A ground-state bootstrap for the XYZ chain

Each site n ∈ ℤ has a spin ½, with Pauli matrices Xₙ, Yₙ, Zₙ, and

H = Σₙ [XₙXₙ₊₁ + 0.25 YₙYₙ₊₁ + 0.75 ZₙZₙ₊₁].

Without a trial state, bound ⟨XₙXₙ₊₁⟩ and the energy per site, e, in every translation-invariant ground state.

Bounds are rounded outwards (lower ones down, upper ones up). Widths and percentages come from the printed bounds.

A ground state is stationary and no local operator A can lower its energy, so ⟨[H, A]⟩ = 0 and ⟨A†[H, A]⟩ ≥ 0. Here

[H, Xₙ] = 2i(−0.25Yₙ₋₁Zₙ + 0.75Zₙ₋₁Yₙ + 0.75YₙZₙ₊₁ − 0.25ZₙYₙ₊₁),
[H, Yₙ] = 2i(Xₙ₋₁Zₙ − 0.75Zₙ₋₁Xₙ − 0.75XₙZₙ₊₁ + ZₙXₙ₊₁),
[H, Zₙ] = 2i(−Xₙ₋₁Yₙ + 0.25Yₙ₋₁Xₙ + 0.25XₙYₙ₊₁ − YₙXₙ₊₁).

A semidefinite program over locally translation-invariant density matrices on three spins gives only ⟨XₙXₙ₊₁⟩ ≥ −1. Each line adds one equation, or the real part of one inequality, rescaled and with its strings translated to the origin. It was picked for its gain and brevity, from up to 12 violated ones tried at that step. Its value at the previous optimum and the program's new bound follow. Any last steps that gained almost nothing are left out.
- A = X₁ − X₂ + iZ₁Y₂: ⟨6Y₁Y₂ + 10Z₁Z₂ + Y₁Y₃ + 3Z₁Z₃⟩ ≤ −4 (was 0.00), and now ⟨XₙXₙ₊₁⟩ ≥ −0.966.

Starting afresh from ⟨XₙXₙ₊₁⟩ ≤ 1:
- A = Z₁ + iY₁X₂: ⟨4X₁X₂ + Y₁Y₂ + Z₁Z₂ + 2X₁X₃⟩ ≤ −2 (was 6.00), and now ⟨XₙXₙ₊₁⟩ ≤ 0.029.
- A = X₁X₂ − 2Y₁Y₂ − 2Z₁Z₂: ⟨32X₁X₂ + 5Y₁Y₂ + 15Z₁Z₂ − 32X₁X₃ + 4Y₁Y₃ + 12Z₁Z₃⟩ ≤ 0 (was 38.18), and now ⟨XₙXₙ₊₁⟩ ≤ −0.119.
- A = 2Z₁ − iX₁Y₂ + iY₁X₂: ⟨25X₁X₂ + 10Y₁Y₂ − 4Z₁Z₂ + 8X₁X₃ + 2Y₁Y₃ − 6Z₁Z₃⟩ ≤ −10 (was −7.43), and now ⟨XₙXₙ₊₁⟩ ≤ −0.125.
- A = Y₁ + iX₁Z₂: ⟨8X₁X₂ − 3Y₁Y₂ + 6Z₁Z₂ + 3Z₁Z₃⟩ ≤ −3 (was −0.83), and now ⟨XₙXₙ₊₁⟩ ≤ −0.161.

Starting afresh from e ≤ 1.139:
- A = Y₁ − Y₂ − 2iZ₁X₂: ⟨27X₁X₂ − 10Y₁Y₂ + 22Z₁Z₂ + 8X₁X₃ + 6Z₁Z₃⟩ ≤ −14 (was 46.58), and now e ≤ 0.001.
- A = X₁X₂ + Y₁Y₂ + Z₁Z₂: ⟨4X₁X₂ + Y₁Y₂ + 3Z₁Z₂ − 4X₁X₃ − Y₁Y₃ − 3Z₁Z₃⟩ ≤ 0 (was 8.00), and now e ≤ −0.169.
- A = X₁ − X₂ + iZ₁Y₂: ⟨6Y₁Y₂ + 10Z₁Z₂ + Y₁Y₃ + 3Z₁Z₃⟩ ≤ −4 (was 3.48), and now e ≤ −0.267.

The state may be averaged over complex conjugation and over the Pauli strings that commute with H, which settles many equations. With the remaining ones that fit the window (for single strings A within it), and the inequalities of all A on k adjacent spins, the bounds are as follows. Widths are those of e, relative to the estimate |e| ≈ 1.24207 from the trial state below.

spins | k | equations | ⟨XₙXₙ₊₁⟩ | e | width / |e| | time
3 | 2 | 0 | −0.957 to −0.246 | −1.378 to −0.666 | 57% | 0.04 s
4 | 3 | 6 | −0.854 to −0.411 | −1.378 to −0.952 | 34% | 0.2 s
5 | 4 | 18 | −0.824 to −0.501 | −1.296 to −1.019 | 22% | 3 s
6 | 4 | 96 | −0.813 to −0.542 | −1.296 to −1.112 | 15% | 5 s

A matrix-product state of bond dimension 32 has ⟨XₙXₙ₊₁⟩ = −0.7740 and proves e ≤ −1.24207. On six spins:

conditions | ⟨XₙXₙ₊₁⟩
equations only | −0.916 to 0.958
equations, k = 1 | −0.916 to 0.128
equations, k = 2 | −0.884 to −0.333
equations, k = 3 | −0.817 to −0.509
equations, k = 4 | −0.813 to −0.542
e ≤ −1.24207 only | −0.907 to −0.549
equations, k = 4, e ≤ −1.24207 | −0.810 to −0.656

The interval from commutators, of width 0.271, is 1.3 times narrower than the one from the trial energy, of width 0.358. On six spins positivity alone gives e ≥ −1.296, and commutators add nothing to these digits. Without a trial state, the best bounds are −0.813 ≤ ⟨XₙXₙ₊₁⟩ ≤ −0.542 and −1.296 ≤ e ≤ −1.112. They come from the first table's row for six spins. The programs' certificates are not printed.